Counting the bound states of a sum of exponentials

(a) A particle in three dimensions has H = −∇² + V with V = −4e^(−r) − e^(−3r) (ħ²/2m = 1). How many levels E₀ < E₁ < … lie below the continuum among s states? Also enclose the highest of them.
(b) As in (a), with V = −4e^(−r) − 6e^(−3r).

Bounds are rounded outwards (lower ones down, upper ones up). Gaps and percentages come from the rounded numbers as printed.

(a) All levels below are those among s states. On u = rψ, with u(0) = 0, H acts as −u″ + Vu. Put z = 1 − e^(−r) ∈ (0, 1), so that z′ = 1 − z and V = −5 + 7z − 3z² + z³. The continuum starts at 0, which is also the min–max value of any level that doesn't exist.

The Hulthén potential V₀ = −4/z has levels eₙ = −(4 + (n + 1)²)²/(2n + 2)² while (n + 1)² < 4, and a continuum from −4. Since
  z(V − V₀ − 4) = 4 − 9z + 7z² − 3z³ + z⁴ = (1 − z)²[(z − 1/2)² + 15/4] ≥ 0
min–max gives E₁ ≥ −4 + 4 = 0. So there is at most one level among s states.

Take u = (1 + 8z/5)φ with φ = z e^(−3r/5), so that u′/φ = 1/z + 8/5 − 104z/25. Averaging over the normalized φ², ⟨zⁿ⁺¹⟩/⟨zⁿ⟩ = 5(n + 3)/(5n + 21), so ⟨1/z²⟩ = 88/25, ⟨1/z⟩ = 8/5, ⟨z⟩ = 5/7, ⟨z²⟩ = 50/91, ⟨z³⟩ = 1250/2821, ⟨z⁴⟩ = 3125/8463 and ⟨z⁵⟩ = 15625/49569. Then
  norm = ⟨1 + 16z/5 + 64z²/25⟩ = 1 + 16/7 + 128/91 = 61/13
  kinetic = ⟨1/z² + 16/(5z) − 144/25 − 1664z/125 + 10816z²/625⟩ = 88/25 + 128/25 − 144/25 − 1664/175 + 1664/175 = 72/25
  potential = ⟨−5 − 9z + 33z²/5 + 233z³/25 − 112z⁴/25 + 64z⁵/25⟩ = −5 − 45/7 + 330/91 + 11650/2821 − 2000/1209 + 40000/49569 = −74680/16523
and E₀ ≤ (72/25 − 74680/16523)/(61/13) < −0.3494. That is below 0, so the count among s states is exactly one.

For real W(r), integrating ‖u′ + Wu‖² by parts gives H = A†A + U, with A = d/dr + W and U = V + W′ − W² (it is enough to treat u that vanish near r = 0). As A†A ≥ 0, E₀ ≥ inf U, and a number lies under U if the difference can be written with no negative term. With W = a/z + bz, U = −(a² + a)/z² + a/z − 2ab + b − 5 + (7 − b)z − (b² + 3)z² + z³, and inf U is largest near a = −0.673 and b = 1.40. For W = 7z/5 − 2/(3z),
  W′ = 2/(3z²) − 2/(3z) + 7/5 − 7z/5 and W² = 4/(9z²) − 28/15 + 49z²/25
  U = 2/(9z²) − 2/(3z) − 26/15 + 28z/5 − 124z²/25 + z³
  z²(U + 269/500) = 2/9 − 2z/3 − 1793z²/1500 + 28z³/5 − 124z⁴/25 + z⁵ = (1 − z)[z(z − 2/5)²(79/25 − z) + (131/125)(z − 9/20)² + (489/50000 − 53z/7500)] + 1/4500 ≥ 0
so E₀ ≥ −269/500 = −0.538.

So −0.5380 ≤ E₀ ≤ −0.3494, a gap of 54% of its binding energy. Numerically (uncertified) E₀ ≈ −0.35071. On the same scale the lower bound misses it by 53%, and the upper by 0.37%.

(b) Put z = 1 − e^(−r) ∈ (0, 1), so that z′ = 1 − z and V = −10 + 22z − 18z² + 6z³.

The Hulthén potential V₀ = −4/z has levels eₙ = −(4 + (n + 1)²)²/(2n + 2)² while (n + 1)² < 4, and a continuum from −4. Since
  z(V − V₀ − 4) = 4 − 14z + 22z² − 18z³ + 6z⁴ = (1 − z)²[6(z − 1/2)² + 5/2] ≥ 0
min–max gives E₁ ≥ −4 + 4 = 0. So there is at most one level among s states.

Take u = (1 + z)φ with φ = z e^(−3r/4), so that u′/φ = 1/z + 1/4 − 11z/4. Averaging over the normalized φ², ⟨zⁿ⁺¹⟩/⟨zⁿ⟩ = 2(n + 3)/(2n + 9), so ⟨1/z²⟩ = 35/8, ⟨1/z⟩ = 7/4, ⟨z⟩ = 2/3, ⟨z²⟩ = 16/33, ⟨z³⟩ = 160/429, ⟨z⁴⟩ = 128/429 and ⟨z⁵⟩ = 1792/7293. Then
  norm = ⟨1 + 2z + z²⟩ = 1 + 4/3 + 16/33 = 31/11
  kinetic = ⟨1/z² + 1/(2z) − 87/16 − 11z/8 + 121z²/16⟩ = 35/8 + 7/8 − 87/16 − 11/12 + 11/3 = 41/16
  potential = ⟨−10 + 2z + 16z² − 8z³ − 6z⁴ + 6z⁵⟩ = −10 + 4/3 + 256/33 − 1280/429 − 256/143 + 3584/2431 = −30694/7293
and E₀ ≤ (41/16 − 30694/7293)/(31/11) < −0.5841. That is below 0, so the count among s states is exactly one.

With W = a/z + b + kz, U = −(a² + a)/z² + (a − 2ab)/z − 2ak − b² + k − 10 + (−2bk − k + 22)z − (k² + 18)z² + 6z³, and inf U is largest near a = −1.00, b = 1.27 and k = 0.553. For W = −1/z + 7/6 + 2z/3,
  W′ = 1/z² − 1/z + 2/3 − 2z/3 and W² = 1/z² − 7/(3z) + 1/36 + 14z/9 + 4z²/9
  U = 4/(3z) − 337/36 + 178z/9 − 166z²/9 + 6z³
  z(U + 25/36) = 4/3 − 26z/3 + 178z²/9 − 166z³/9 + 6z⁴ = (1 − z)[(z − 5/12)²(615/88 − 6z) + (361/792)(z − 39/76)²] ≥ 0
so E₀ ≥ −25/36 > −0.6945.

So −0.6945 ≤ E₀ ≤ −0.5841, a gap of 19% of its binding energy. Numerically (uncertified) E₀ ≈ −0.58453. On the same scale the lower bound misses it by 19%, and the upper by 0.074%.